Rabi-coupled bosons on the Lieb lattice at filling 1

Each site of the infinite Lieb lattice (A sites at the corners of squares and B sites on their edges) holds any number of bosons a and b, with n = n_a + n_b. An A site (1/3 of all) has 4 neighbours, and a B site has 2 neighbours.
H = −Σ_⟨ij⟩ K_ij + Σ u_i, with K_ij = a_i†a_j + b_i†b_j + h.c. and u = 3n_a(n_a − 1) + 3n_b(n_b − 1) + 3n_a n_b − (a†b + b†a).
Bound e, the lowest energy per site at mean density ⟨n⟩ = 1.

Bounds and percentage ranges are rounded outwards (lower ends down, upper ends up). Gaps and other percentages come from the printed numbers.

Anderson's bound writes H as a sum of overlapping cluster Hamiltonians h, each at least its lowest level. A chemical potential handles the density: replacing u by v = u + 0.1n shifts e by 0.1. Each h conserves N = Σ n, so small N can be diagonalized (levels at or near the minimum are rounded down, to certified floors). For the tail of large N, h is bounded by a sum of one-site floors, since ±K_ij ≤ n_i + n_j, and minimizing over the composition, with a†b + b†a ≤ n, gives u ≥ (9/4)n² − 4n.
A bond, from A to B, has h = −K₁₂ + ¼v₁ + ½v₂. For N = 0…5 the lowest levels are 0, −1.344, −2.0427, −2.036, −1.32, 0.122. For whole n the floor is 0.5625n² − 1.975n ≥ 2n − 6.9 on A and 1.125n² − 2.95n ≥ 2n − 5.4 on B, so h ≥ 2N − 12.3, which is at least −0.3 from N = 6 on. So e ≥ −0.1 + 4/3 × (−2.0427) ≥ −2.824.

For the star of bonds around an A site, let h be u + 1.04n at the centre, plus the mean of 2u + 2.08n − 4K over its 4 neighbours. For N = 0…7 the lowest levels are 0, −1.97, −3.213, −4.019, −4.4345, −4.432, −3.949, −2.985, and none is below −1.562 from there to N = 10. For whole n the floor is 2.25n² − 6.96n ≥ 3n − 10.92 on the centre and 1.125n² − 2.48n ≥ 3n − 6.46 on each of 4 tips, so h ≥ 3N − 36.76, which is at least −3.76 from N = 11 on. The stars add up to H with u replaced by u + 1.04n, so e ≥ −1.04 + 1/3 × (−4.4345) ≥ −2.519.

Trial states bound e from above. The best Gutzwiller product of one-site states that was found has probabilities P(0), P(1), … ≈ 0.183, 0.524, 0.255, 0.036, 0.002, <0.001, … with |⟨a⟩| = 0.71 and |⟨b⟩| = 0.71 on A, and 0.245, 0.595, 0.151, 0.009, <0.001, … with |⟨a⟩| = 0.61 and |⟨b⟩| = 0.61 on B. From its unrounded amplitudes, on-site energy 0.028 and hopping −2.323 give e ≤ −2.295. Products of clusters of 2 and 1 sites, holding 1/4 of the bonds, give −2.313.

In the table, a cluster's bonds first have equal weights within a class, each with its share of its ends. Then each u, n and bond gets its own weight. The chemical potential is optimized for every entry. Sectors up to the listed N (lower for a row's smaller clusters) are certified one by one, on symmetric states, which hold the lowest level by Perron–Frobenius. Gaps from the reweighted bounds to −2.313 are relative to T = 2.33, the size of the hopping energy in the cluster product.
clusters | sites | N ≤ | states in the largest sector | e ≥ (equal) | e ≥ (reweighted) | gap | seconds
bonds | 2 | 18 | 1330 | −2.824 | −2.824 | 22% | 0.2
pairs of adjacent bonds | 3, 3 | 10 | 1547 | −2.645 | −2.608 | 13% | 0.5
stars | 5, 3 | 15 | 70556 | −2.558 | −2.518 | 8.8% | 7

Once averaged over the lattice's symmetries, a state has the same ⟨n⟩, ⟨u⟩ and ⟨K⟩ throughout each class, and reweighting exploits that. The optimum of the equally weighted stars has these uncertified averages:
part | averages | its best share of the class's u or K
α: 1 A site of degree 4 | ⟨n⟩ = 1.17, ⟨u⟩ = 0.38 | 0.99
β: 4 B sites of degree 1 | ⟨n⟩ = 0.96, ⟨u⟩ = −0.31 | 0.99
4 bonds α–β | ⟨K⟩ = 1.85 | 0.99
γ: 1 B site of degree 2 | ⟨n⟩ = 0.88, ⟨u⟩ = −0.32 | 0.01
δ: 2 A sites of degree 1 | ⟨n⟩ = 1.06, ⟨u⟩ = −0.14 | 0.01
2 bonds γ–δ | ⟨K⟩ = 1.74 | 0.01
After reweighting, and leaving out any cluster whose bonds get almost no weight, ⟨u⟩ = 0.30 on A sites, ⟨u⟩ = −0.32 on B sites and ⟨K⟩ = 1.80 on bonds. Leaving the weights of n, of u or of the bonds unoptimized gives −2.544, −2.547 or −2.541. With all weights free, also making equivalent sites agree on every P(n) up to n = 4 adds nothing visible. Thus −2.518 ≤ e ≤ −2.313, and the Gutzwiller bound is too high by 0.77% to 9.6% of T.

With the hopping scaled by s, using reweighted pairs of adjacent bonds:
s | e ≥ | Gutzwiller e ≤
1/4 | −1.127 | −1.000
1/2 | −1.502 | −1.260
3/4 | −2.020 | −1.738
5/4 | −3.233 | −2.892
3/2 | −3.879 | −3.515
2 | −5.207 | −4.805
As e is concave in s, the true hopping energy at s = 1 is at least (−5.207 + 2.313)/1 = −2.894 and at most (−2.313 + 1.502)/0.5 = −1.622.